When do the charges 1 and −2 bind the state (0,1,2)?

An electron in ℝ³ has H = −½Δ − 1/r_A + 2/r_B in atomic units, with A and B fixed R apart. In ξ = (r_A+r_B)/R and η = (r_B−r_A)/R, that state has axial angular momentum m = 2, no node in ξ and one node in η. We enclose the critical distance R* beyond which its energy E is negative.

Bounds are rounded outwards (lower ones down, upper ones up). Gaps and percentages come from the printed bounds, and the last table's shares are rounded down.

Far apart it is A's n = 4 parabolic state with n₁ = 0 and n₂ = 1, and E ≈ −1/32 + 2/R + 12/R², whose first two terms cancel at R = 64. By scaling, a level once bound stays so as R grows. At zero energy, 2r_Ar_B·H splits into X = −∂(ξ²−1)∂ + 4/(ξ²−1) + Rξ and Y = −∂(1−η²)∂ + 4/(1−η²) − 3Rη. The state is bound exactly when X's lowest eigenvalue α and Y's second β have α + β < 0.
Put κ² = 2R and x = κ(ξ−1). Expand in Laguerre functions, f = x e^(−x/2) Σ cₖLₖ⁽²⁾(x), whose squared norms go as the binomials C(k+2,2). X is the diagonal κ(2k+3) + κ²/2 + ¼, plus D†D with D = x d/dx + ½, minus 2κ/(x+2κ). D†D is a sum of squares, Σ ¼C(k+2,2)[k·cₖ₋₁ − (k+3)cₖ₊₁]². The last term is −1 plus more squares, since f²x/(x+2κ) is the minimum of (f−d)² + xd²/(2κ) over a second series d with coefficients dₖ. On series Σ (2l+1)uₗPₗ⁽²⁾(η) of associated Legendre functions, Y has the form Σ C(l+2,4)[(2l+1)(l²+l−3R)uₗ² + 3R(l+3)(uₗ−uₗ₊₁)²]. Dropping squares lowers every eigenvalue, setting coefficients to zero raises it, and the negative pivots of Gaussian elimination count a form's negative eigenvalues. Forms are shown rounded, but their pivots come from the exact ones.

Take κ = 11.2, so R = 62.72, and drop the squares that reach k ≥ 2 or l ≥ 13. X − 95 leaves a tail ≥ 45.3 and
0.57c₀² + 68.91c₁² + 0.25(3c₁)² + (c₀ − d₀)² + 3(c₁ − d₁)² + 0.1339(d₀ − d₁)²,
with the pivots 1.13 (d₀), 0.688 (c₀), 3.10 (d₁), 71.3 (c₁), so α ≥ 95. Y + 95 leaves a tail ≥ 88.8 and this matrix:
l | diagonal | to l+1 | pivot
2 | 505 | −940.8 | 505
3 | 3745 | −5645 | 1992
4 | 15525 | −19757 | −468
5 | 48125 | −52685 | 881600
6 | 124670 | −118541 | 121522
7 | 285390 | −237082 | 169757
8 | 596190 | −434650 | 265083
9 | 1159950 | −745114 | 447266
10 | 2130975 | −1.211×10⁶ | 889669
11 | 3733015 | −1.883×10⁶ | 2.09×10⁶
12 | 3.456×10⁶ | – | 1.75×10⁶
With one negative pivot, β ≥ −95, so R* ≥ 62.72.

Take κ = 11.7, so R = 68.445, and zero the coefficients with k ≥ 2 or l ≥ 13. X − 105 leaves the form
−2.205c₀² + 63.59c₁² + 0.25(3c₁)² + 0.75c₀² + 1.5(2c₁)² + (c₀ − d₀)² + 3(c₁ − d₁)² + 0.1282(d₀ − d₁)² + 0.5128d₁²,
with the pivots 1.13 (d₀), −1.34 (c₀), 3.64 (d₁), 72.4 (c₁), so α < 105. Y + 105 leaves this matrix:
l | diagonal | to l+1 | pivot
2 | 555 | −1027 | 555
3 | 4095 | −6160 | 2196
4 | 16875 | −21560 | −406
5 | 51975 | −57494 | 1.20×10⁶
6 | 133770 | −129361 | 131006
7 | 304290 | −258722 | 176553
8 | 631890 | −474324 | 252757
9 | 1222650 | −813127 | 332534
10 | 2234925 | −1.321×10⁶ | 246634
11 | 3897465 | −2.055×10⁶ | −3.18×10⁶
12 | 6531525 | – | 7.86×10⁶
With 2 negative pivots, β < −105, so R* < 68.445.

With R tuned, longer cuts close in on R*:
Laguerre terms | Legendre terms | R* ≥ | R* < | gap/R* | time
2 | 3 | 25.3 | none | – | 10 ms
2 | 5 | 41 | 406 | 552% | 10 ms
2 | 7 | 50.8 | 81.5 | 46% | 10 ms
2 | 9 | 60.4 | 67.6 | 11% | 10 ms
2 | 11 | 65.0 | 66.2 | 1.8% | 10 ms
3 | 13 | 66.0918 | 66.1006 | 0.013% | 20 ms
4 | 15 | 66.0970 | 66.0996 | 0.0039% | 20 ms
6 | 15 | 66.099329 | 66.099386 | 8.6×10⁻⁵% | 30 ms
The estimate 64 was 3.2% too small.

Past 66.1, separation at E < 0 encloses the energy:
R | E | share of −1/32, at least | large-R series
73 | [−0.00281, −0.00280] | 8.9% | −0.00160
86 | [−0.00703, −0.00702] | 22% | −0.00637
110 | [−0.0124, −0.0123] | 39% | −0.0121
130 | [−0.0154, −0.0153] | 48% | −0.0152
200 | [−0.0210, −0.0209] | 66% | −0.0210
330 | [−0.0251, −0.0250] | 80% | −0.0251